Which solvable potential comes closest to a harmonic trap with a Gaussian dimple?

In the continuum in three dimensions, H = −½∇² + V(r) (ħ = 1, unit mass), with V(r) = r²/2 − e^(−2r²). With n radial nodes, bound the levels (n = 1, ℓ = 0), (n = 0, ℓ = 2), (n = 1, ℓ = 1) and (n = 2, ℓ = 0) by pointwise comparison with solvable potentials. Errors, in brackets, are relative to the kinetic energy.

Bounds are rounded outwards (lower ones down, upper ones up). Errors and the gap come from the printed numbers.

Let U be V plus the centrifugal term. If U − W ≥ c everywhere, min–max puts each level above c plus W's level, and U − W ≤ c puts it below. Each c is proved in interval arithmetic, for rounded parameters. Only some of the forms tried are listed. On each side the last is the best, leaving aside any that barely improves on a simpler one. Errors are measured from the middle of the node count's interval.

For n = 1, ℓ = 0, U = r²/2 − e^(−2r²), and a validated node count gives 3.350 < E < 3.351, with a kinetic energy near 1.79.
- The oscillator form, W = ½[s(s − 1)/r² + b²r²], has the level ½[b(4n + 2s + 1)]. With s = 1 and b = 1: W = 0.5r² and U − W ≥ −1, tightest at r = 0. Adding ½[1·7] ≈ 3.500 gives E ≥ 2.50 (48%).
- Pseudoharmonic, with s = 0.77 and b = 1: W = −0.08855/r² + 0.5r² and U − W ≥ −0.255, tightest at r ≈ 0.53. Adding ½[1·6.54] ≈ 3.270 gives E ≥ 3.01 (19%).
- The Pöschl–Teller form, W = ½[α²s(s − 1)/sinh²(αr) − α²b(b + 1) sech²(αr)], has the level ½[−α²(b − s − 2n)²] if b > s + 2n. With α = 0.26, s = 0.94 and b = 17.8: W = −0.00190632/sinh²(0.26r) − 11.310832 sech²(0.26r) and U − W ≥ 10.714, tightest at r ≈ 0.39 and 2.2. Adding ½[−(0.26·14.86)²] ≈ −7.464 gives E ≥ 3.25 (5.6%).
- Oscillator, with s = 1 and b = 1: W = 0.5r² and U − W ≤ 0, tightest at r = ∞. Adding ½[1·7] ≈ 3.500 gives E ≤ 3.50 (8.4%).
- From above, the search found no gain from moving s away from 1 in the oscillator form.
The gap is 14%. This is how far the two best curves lie from U:
r | 0.26 | 0.59 | 1.9 | 2.4 | 3
probability inside r | 2% | 15% | 53% | 84% | 98%
Pöschl–Teller, below | 0.122 | 0.091 | 0.042 | 0.011 | 0.281
oscillator, above | 0.874 | 0.498 | 0.001 | 0.00001 | 2×10⁻⁸

For n = 0, ℓ = 2, U = r²/2 − e^(−2r²) + 3/r², and a validated node count gives 3.47784 < E < 3.47785, with a kinetic energy near 1.78.
- The Coulomb form, W = ½[s(s − 1)/r² − b/r], has the level ½[−b²/(2n + 2s)²]. With s = 3 and b = 10.5: W = 3/r² − 5.25/r and U − W ≥ 4.528, tightest at r ≈ 1.7. Adding ½[−(10.5/6)²] ≈ −1.531 gives E ≥ 2.99 (27%).
- Pseudoharmonic, with s = 2.9 and b = 0.987: W = 2.755/r² + 0.4870845r² and U − W ≥ 0.11232, tightest at r ≈ 0.83 and 2.1. Adding ½[0.987·6.8] ≈ 3.35580 gives E ≥ 3.4681 (0.55%).
- Oscillator, with s = 3 and b = 1: W = 3/r² + 0.5r² and U − W ≤ 0, tightest at r = ∞. Adding ½[1·7] ≈ 3.5000 gives E ≤ 3.500 (1.2%).

For n = 1, ℓ = 1, U = r²/2 − e^(−2r²) + 1/r², and a validated node count gives 4.4188 < E < 4.4189, with a kinetic energy near 2.30.
- Oscillator, with s = 2 and b = 1: W = 1/r² + 0.5r² and U − W ≥ −1, tightest at r = 0. Adding ½[1·9] ≈ 4.500 gives E ≥ 3.50 (40%).
- Pseudoharmonic, with s = 1.85 and b = 0.996: W = 0.78625/r² + 0.496008r² and U − W ≥ 0.0573, tightest at r ≈ 0.77 and 2.7. Adding ½[0.996·8.7] ≈ 4.3326 gives E ≥ 4.389 (1.3%).
- Oscillator, with s = 2 and b = 1: W = 1/r² + 0.5r² and U − W ≤ 0, tightest at r = ∞. Adding ½[1·9] ≈ 4.5000 gives E ≤ 4.500 (3.5%).

For n = 2, ℓ = 0, U = r²/2 − e^(−2r²), and a validated node count gives 5.380 < E < 5.381, with a kinetic energy near 2.78.
- Oscillator, with s = 1 and b = 1: W = 0.5r² and U − W ≥ −1, tightest at r = 0. Adding ½[1·11] ≈ 5.500 gives E ≥ 4.50 (32%).
- Pseudoharmonic, with s = 0.77 and b = 1: W = −0.08855/r² + 0.5r² and U − W ≥ −0.255, tightest at r ≈ 0.53. Adding ½[1·10.54] ≈ 5.270 gives E ≥ 5.01 (13%).
- Pöschl–Teller, with α = 0.16, s = 0.94 and b = 44.1: W = −0.00072192/sinh²(0.16r) − 25.458048 sech²(0.16r) and U − W ≥ 24.882, tightest at r ≈ 0.38 and 2.8. Adding ½[−(0.16·39.16)²] ≈ −19.629 gives E ≥ 5.25 (4.7%).
- Oscillator, with s = 1 and b = 1: W = 0.5r² and U − W ≤ 0, tightest at r = ∞. Adding ½[1·11] ≈ 5.500 gives E ≤ 5.50 (4.3%).

By these comparisons, the step from (n = 1, ℓ = 0) up to (n = 0, ℓ = 2) is between −0.04 and 0.25, which leaves their order open.